Anisotropic intensity-dependent Rabi model: lowest level of a sector

A doublet (σz = ±1, σ₊ = σ₋† = |↑⟩⟨↓|) couples to an untruncated oscillator a. In units of a's quantum,
H = a†a + 0.25σz + 0.6(a√(a†a)σ₊ + √(a†a)a†σ₋) + 0.2(√(a†a)a†σ₊ + a√(a†a)σ₋).
Enclose the lowest energy E among the states that H connects to |0,↓⟩ (no quanta).

Bounds are rounded outwards (lower ones down, upper ones up). Gaps, misses and percentage errors come from the printed numbers.

a√(a†a)σ₊ annihilates |0,↓⟩, and √(a†a)a†σ₊ and √(a†a)a†σ₋ alternately generate |0,↓⟩, |1,↑⟩, |2,↓⟩, |3,↑⟩, |4,↓⟩, …. In this chain d(n) = ⟨n|H|n⟩ and β(n) = ⟨n−1|H|n⟩², counting sites from 0.
|2j,↓⟩: d(2j) = 2j − 0.25, β(2j) = 0.36(2j)².
|2j+1,↑⟩: d(2j+1) = (2j+1) + 0.25 = 2j + 1.25, β(2j+1) = 0.04(2j+1)².
Thus d = −0.25, 1.25, 1.75, 3.25, 3.75, 5.25, 5.75, 7.25, … and β = 0, 0.04, 1.44, 0.36, 5.76, 1, 12.96, 1.96, ….

For any weight q > 0, a link can lower the energy by at most qψ(n)² + (β/q)ψ(n−1)², by a completed square. So H ≥ diag R, with R(n) = d(n) − q(n) − β(n+1)/q(n+1) and q(0) = 0. The weights q(2j) = 0.8(2j) and q(2j+1) = 0.5(2j+1) give
R(2j) = 2j − 0.25 − 0.8(2j) − 0.08(2j+1) = 0.24j − 0.33,
R(2j+1) = 2j + 1.25 − 0.5(2j+1) − 0.45(2j+2) = 0.1j − 0.15.
So R = −0.33, −0.15, −0.09, −0.05, 0.15, … and E ≥ R(0) = −0.33.

Now keep sites 0 to 5 exact. For the tail, q(2j) = 0.9(2j) and q(2j+1) = 0.5(2j+1) give
R(2j) = 2j − 0.25 − 0.9(2j) − 0.08(2j+1) = 0.04j − 0.33,
R(2j+1) = 2j + 1.25 − 0.5(2j+1) − 0.4(2j+2) = 0.2j − 0.05.
Beyond site 5, R(n) ≥ R(6) = −0.21 ≥ x = −0.3013, so there the pivots of H − x, eliminated inwards by p(n) = d(n) − x − β(n+1)/p(n+1), are at least q(n). From q(6) = 5.4, rounding down:
p(5): 5.5513 − 12.96/5.4 → 3.1513
p(4): 4.0513 − 1/3.1513 → 3.7339
p(3): 3.5513 − 5.76/3.7339 → 2.0086
p(2): 2.0513 − 0.36/2.0086 → 1.872
p(1): 1.5513 − 1.44/1.872 → 0.782
p(0): 0.0513 − 0.04/0.782 → 0.0001
All are positive, so E ≥ −0.3013. The state ψ = (200, −51, 33, −9, 6, −1) has Σψ² = 43808 and Σdψ² = −10000 + 3251.25 + 1905.75 + 263.25 + 135 + 5.25 = −4439.5, and the links subtract 2(10200√0.04 + 1683√1.44 + 297√0.36 + 54√5.76 + 6√1) ≥ 8746.8, so ⟨H⟩ ≤ (−4439.5 − 8746.8)/43808 ≤ −0.301.

The coupling lowers the level by S = d(0) − E ≈ 0.0511. Each row is a separate certificate, whose pivots keep more digits than the worked ones.
last site kept | lower (pivots) | upper (chain cut there) | gap/S | time
1 | −0.304 | −0.276 | 0.55 | 3 ms
2 | −0.3028 | −0.2973 | 0.11 | 3 ms
4 | −0.30124 | −0.30091 | 0.0065 | 4 ms
6 | −0.301155 | −0.301136 | 3.7e-4 | 4 ms
8 | −0.30115003 | −0.30114909 | 1.8e-5 | 4 ms
10 | −0.301149817 | −0.301149769 | 9.4e-7 | 3 ms

The bound −0.33 misses by 56% of S, of which 61% is ⟨R⟩ − R(0) and 39% the dropped squares. Uncertified, ⟨a†a⟩ ≈ 0.120 and ⟨σz⟩ ≈ −0.876.

Second-order perturbation theory about site 0 gives −0.25 − 0.04/1.5 ≈ −0.2767, which is too high by 48% of S. Fourth order adds (0.04/1.5²)(0.04/1.5 − 1.44/2) ≈ −0.0123, and the sum, −0.2890, is too high by 24% of S. Without the odd links (rotating-wave approximation) the lowest level is the unpaired |0,↓⟩, at −0.25, which is too high by 100% of S.